Stability against breakup of K⁺ K⁺ p̄ π⁻

Four point charges move in continuous three-dimensional space, with H = Σ pᵢ²/2mᵢ + Σᵢ<ⱼ qᵢqⱼ/rᵢⱼ and ħ = 1. Particles 1 to 4 are p̄, K⁺, K⁺, π⁻, with charges −1, +1, +1, −1 and masses 8.88, 4.672, 4.672, 1.321 in muon masses, so that energies are in muonic hartree. Only Coulomb forces act, and nothing decays. E is the bottom of the spectrum, at zero total momentum, with identical particles symmetric in space. Labels such as 12 name groups of particles. Is there a bound state, and by how much?

All bounds are rounded outwards (lower ones down, upper ones up), with T and the required −V rounded up. Percentages come from the printed numbers and, except the first trial function's, are rounded down.

By the HVZ theorem the continuum starts at the lowest breakup into two fragments. A trial energy proves binding only against lower bounds on those. A fragment with no attraction counts as 0, and a pair with attraction −g/r and ν = 1/mᵢ + 1/mⱼ has −g²/(2ν). Triples are bounded below by a verified local energy (Barta) or by their pairs. Upper bounds come from Gaussians or from their own breakups. Rounded outwards:
12 (p̄ K⁺), 13: g = 1, ν = 1/8.88 + 1/4.672, energy [−1.53068, −1.53067]
24 (K⁺ π⁻), 34: g = 1, ν = 1/4.672 + 1/1.321, energy [−0.51492, −0.51491]
123 (p̄ K⁺ K⁺): [−1.61144, −1.59975], at least 4.5% below its pair 12
124 (p̄ K⁺ π⁻), 134: [−1.53324, −1.53067], not shown to be below its pair 12
234 (K⁺ K⁺ π⁻): [−0.55486, −0.55186], at least 7.1% below its pair 24

The breakups, up to symmetry, are:
fragments | their charges | energy
12 + 34 | 0, 0 | [−2.04560, −2.04558]
123 + 4 | +1, −1 | [−1.61144, −1.59975]
124 + 3 | −1, +1 | [−1.53324, −1.53067]
234 + 1 | +1, −1 | [−0.55486, −0.55186]
14 + 23 | −2, +2 | 0
The lowest is 12 + 34.

A first trial function is exp(−Σ aᵢⱼrᵢⱼ²), with a₁₂ = a₁₃ = 1.1, a₂₄ = a₃₄ = 0.13 and the rest zero. Its kinetic energy is (3/2)Σaν ≈ (3/2)(2 × 1.1 × 0.3267 + 2 × 0.13 × 0.9710) ≈ 1.457. Each ⟨1/r⟩ is √(8/(πΩ)), where Ω is the pair's resistance in a network of conductances aᵢⱼ: Ω₁₂ = Ω₁₃ = 0.8610, Ω₁₄ = 4.301, Ω₂₃ = 1.626, Ω₂₄ = Ω₃₄ = 4.253. The potential energy is −2 × 1.720 + 0.7695 + 1.251 − 2 × 0.7738 ≈ −2.967. The total, about −1.510, is 26% short of −2.04560.

Sums of such Gaussians, symmetrized and with every aᵢⱼ locally optimized as a random search adds terms, under a growing cap on their widths, give in ball arithmetic the upper bounds U. Margins are relative, and rounded down.
Gaussians | U | margin below −2.04560 | seconds
1 | −1.769 | −13.6% | 0.04
3 | −2.006 | −1.94% | 0.1
8 | −2.082 | 1.77% | 0.5
20 | −2.11381 | 3.33% | 1.9
60 | −2.12030 | 3.65% | 5.2
200 | −2.12078 | 3.67% | 20

U first passes −2.04560 with eight Gaussians. The system is bound, by at least 0.0751. A separate splitting of H into triples gives E ≥ −2.3880, so the binding energy is at most 0.343.

In the last trial state (⟨1/r⟩ is rounded so as to raise the energy, and ⟨r⟩ is uncertified):
pairs | qᵢqⱼ | ⟨1/r⟩ | ⟨r⟩ | ⟨r⟩ of the pair alone
12, 13 | −1 | 2.1074 | 0.873 | 0.490
14 | +1 | 0.74663 | 1.79 | –
23 | +1 | 0.99666 | 1.35 | –
24, 34 | −1 | 0.88494 | 1.65 | 1.46
Its potential energy is thus V ≤ −4.2413, and its kinetic energy is found to be T ≤ 4.9082/m₁ + 2.7146/m₂ + 2.7146/m₃ + 0.53634/m₄. For other masses the same state, best dilated, gives E ≤ −V²/(4T). That proves binding if it's below each breakup whose fragments don't have opposite charges, since a 1/r tail binds any that do. For example:
change | T | E ≤ | those breakups ≥ | verdict
m₁ × 0.8 | 2.2590 | −1.9907 | −1.9242 (12 + 34) | bound
m₁ × 1.25 | 2.0103 | −2.2370 | −2.1590 (12 + 34) | bound
m₂ × 0.8 | 2.2661 | −1.9845 | −2.0187 (13 + 24) | undecided
m₂ × 1.25 | 2.0047 | −2.2433 | −2.2765 (12 + 34) | undecided
m₄ × 0.8 | 2.2224 | −2.0235 | −1.9616 (12 + 34) | bound
m₄ × 1.25 | 2.0397 | −2.2048 | −2.1407 (12 + 34) | bound
m₂ and m₃ × 0.8 | 2.4114 | −1.8649 | −1.8033 (12 + 34) | bound
m₂ and m₃ × 1.25 | 1.8884 | −2.3814 | −2.3002 (12 + 34) | bound
At the original masses it's enough that −V ≥ 4.1659 > √(4 × 2.1209 × 2.04560). The repulsions add up to at most 1.744 and can only raise thresholds, so they could all be 4.3% stronger.

Suppose that only one level of the trial state's symmetry lay below ρ = −2.04560, which isn't proved. With the state's variance of 0.0869 and ρ − U ≥ 0.0751, Temple's inequality would give E ≥ −2.120788 − 0.0869/0.0751 ≥ −3.28, no better than −2.3880. A further calculation, which weights the residual by the inverse kinetic energy (Lehmann and Goerisch), would give −2.12183. Without the hypothesis, this shows only that some level lies between that value and ρ.